The order of the low levels of BHeH⁶⁺ (line, R = 1 bohr)

Two electrons move in the continuum around fixed nuclei: B, H and He lie on a line in that order, with spacing R, where R = 1. In atomic units Ĥ = h₁ + h₂ + 1/r₁₂, with h = −∇²/2 − 5/r_B − 1/r_H − 2/r_He. Energies omit the nuclear repulsion, 2/1 + 5/1 + 10/2 = 12. The point group is C∞v, of whose rotations about the z axis only multiples of 45° are used to sort the states. Levels are numbered 1¹Σ⁺, 2¹Σ⁺, … in each sector. How much of their order can be proved?

Bounds are rounded outwards (lower ones down, upper ones up). Gaps come from the printed numbers.

The states of h below −1.5 are counted by the eigenvalues above 1 of its Birman–Schwinger kernel. Expanding that in 1950 Sturmians, with a bound on the rest, shows that eigenvalue number 31 is at most 0.98, so there are only 30: 10×σ + 6×π + 3×δ + φ. Gaussian orbitals |i⟩ approximate those, and 4×σ + 2×π more allow for correlation. Bounds on their residuals prove h ≥ Σ eᵢ|i⟩⟨i| − 1.5(1 − P), where P projects on all 38. These are the main ones used below, with their radius about the centre of charge, their mean inverse distance from each kind of centre (which shows where they sit) and their e:

orbital | √⟨r²⟩ | ⟨1/r_B⟩ | ⟨1/r_H⟩ | ⟨1/r_He⟩ | e
1σ | 0.705 | 4.99 | 1.01 | 0.50 | −14.513
2σ | 0.954 | 1.04 | 1.78 | 1.18 | −6.401
1π | 1.12 | 1.29 | 0.90 | 0.52 | −4.959
3σ | 1.36 | 0.89 | 1.09 | 1.77 | −4.904
4σ | 1.5 | 1.32 | 0.64 | 0.42 | −4.515
2π | 1.6 | 0.70 | 0.81 | 0.75 | −3.314
5σ | 1.9 | 0.66 | 0.89 | 0.59 | −3.062
1δ | 1.8 | 0.66 | 0.62 | 0.47 | −2.786

Without repulsion a configuration has its bare energy, the sum of its e. A state with an electron outside P is only known to lie above −14.513 − 1.5 = −16.013, a ceiling on every bound from these orbitals. Bazley's projection restores part of the repulsion: by Cauchy–Schwarz, 1/r₁₂ is at least the operator that is (Q r₁₂ Q)⁻¹ on a set Q of configurations and 0 elsewhere, so that replacement lowers every level. Here Q holds all 1444 products, and the true Ĥ in the same space gives upper bounds (39 s). Each gap is relative to the level's distance below the one-electron ion at −14.509.

level | leading configuration (uncertified) | its bare energy | lower | upper | gap
1¹Σ⁺ | (1σ)² 98% | −14.513 − 14.513 = −29.026 | −26.347 | −26.040 | 2.7%
1³Σ⁺ | 1σ 2σ 96% | −14.513 − 6.401 = −20.914 | −20.073 | −20.060 | 0.23%
2¹Σ⁺ | 1σ 2σ 92% | −14.513 − 6.401 = −20.914 | −20.015 | −19.986 | 0.53%
2³Σ⁺ | 1σ 3σ 93% | −14.513 − 4.904 = −19.417 | −18.645 | −18.619 | 0.63%
3¹Σ⁺ | 1σ 3σ 90% | −14.513 − 4.904 = −19.417 | −18.552 | −18.491 | 1.5%
1³Π | 1σ 1π 96% | −14.513 − 4.959 = −19.472 | −18.404 | −18.373 | 0.80%
1¹Π | 1σ 1π 93% | −14.513 − 4.959 = −19.472 | −18.321 | −18.261 | 1.6%
3³Σ⁺ | 1σ 4σ 96% | −14.513 − 4.515 = −19.028 | −18.051 | −18.018 | 0.94%
4¹Σ⁺ | 1σ 4σ 93% | −14.513 − 4.515 = −19.028 | −17.943 | −17.857 | 2.6%
2³Π | 1σ 2π 94% | −14.513 − 3.314 = −17.827 | −17.188 | −17.164 | 0.90%
2¹Π | 1σ 2π 91% | −14.513 − 3.314 = −17.827 | −17.166 | −17.129 | 1.4%
4³Σ⁺ | 1σ 5σ 92% | −14.513 − 3.062 = −17.575 | −16.991 | −16.972 | 0.77%
5¹Σ⁺ | 1σ 5σ 90% | −14.513 − 3.062 = −17.575 | −16.983 | −16.956 | 1.1%
1³Δ | 1σ 1δ 96% | −14.513 − 2.786 = −17.299 | −16.713 | −16.675 | 1.8%
1¹Δ | 1σ 1δ 95% | −14.513 − 2.786 = −17.299 | −16.713 | −16.672 | 1.9%

The same calculation puts every other level at −16.500 or above, so exactly 5·1 + 3·2 + 4·3 + 3·6 = 41 states lie lower, counting each level's spin and spatial degeneracy. The proved order is 1¹Σ⁺ < 1³Σ⁺ < 2¹Σ⁺ < 2³Σ⁺ < 3¹Σ⁺ < 1³Π < 1¹Π < 3³Σ⁺ < 4¹Σ⁺ < {2³Π, 2¹Π} < {4³Σ⁺, 5¹Σ⁺} < {1³Δ, 1¹Δ}, with overlapping enclosures in braces. Repulsion puts 3¹Σ⁺ below 1¹Π, although 1σ 3σ starts 0.055 above 1σ 1π.

Separate Temple–Lehmann bounds with correlated Gaussians narrow 1¹Σ⁺ to [−26.0564443, −26.0564262], 1³Σ⁺ to [−20.061768, −20.061411] and 1³Π to [−18.378481, −18.377806].

Where one configuration makes up at least half of both a triplet and a singlet of the same symmetry, the best of these enclosures test Hund's rule. The means are those of the pure configuration in each spin:

configuration | levels | ⟨r₁₂⟩ | ⟨1/r₁₂⟩ | singlet − triplet | lower level
1σ 2σ | 1³Σ⁺, 2¹Σ⁺ | 1.31, 1.28 | 0.917, 1.05 | [0.046411, 0.075768] | triplet
1σ 3σ | 2³Σ⁺, 3¹Σ⁺ | 1.69, 1.66 | 0.783, 0.899 | [0.067, 0.154] | triplet
1σ 1π | 1³Π, 1¹Π | 1.04, 0.983 | 1.16, 1.34 | [0.056806, 0.117481] | triplet
1σ 4σ | 3³Σ⁺, 4¹Σ⁺ | 1.15, 1.12 | 1.04, 1.26 | [0.075, 0.194] | triplet
1σ 2π | 2³Π, 2¹Π | 1.80, 1.79 | 0.676, 0.711 | [−0.002, 0.059] | undecided
1σ 5σ | 4³Σ⁺, 5¹Σ⁺ | 1.90, 1.89 | 0.646, 0.662 | [−0.011, 0.035] | undecided
1σ 1δ | 1³Δ, 1¹Δ | 1.77, 1.77 | 0.653, 0.658 | [−0.038, 0.041] | undecided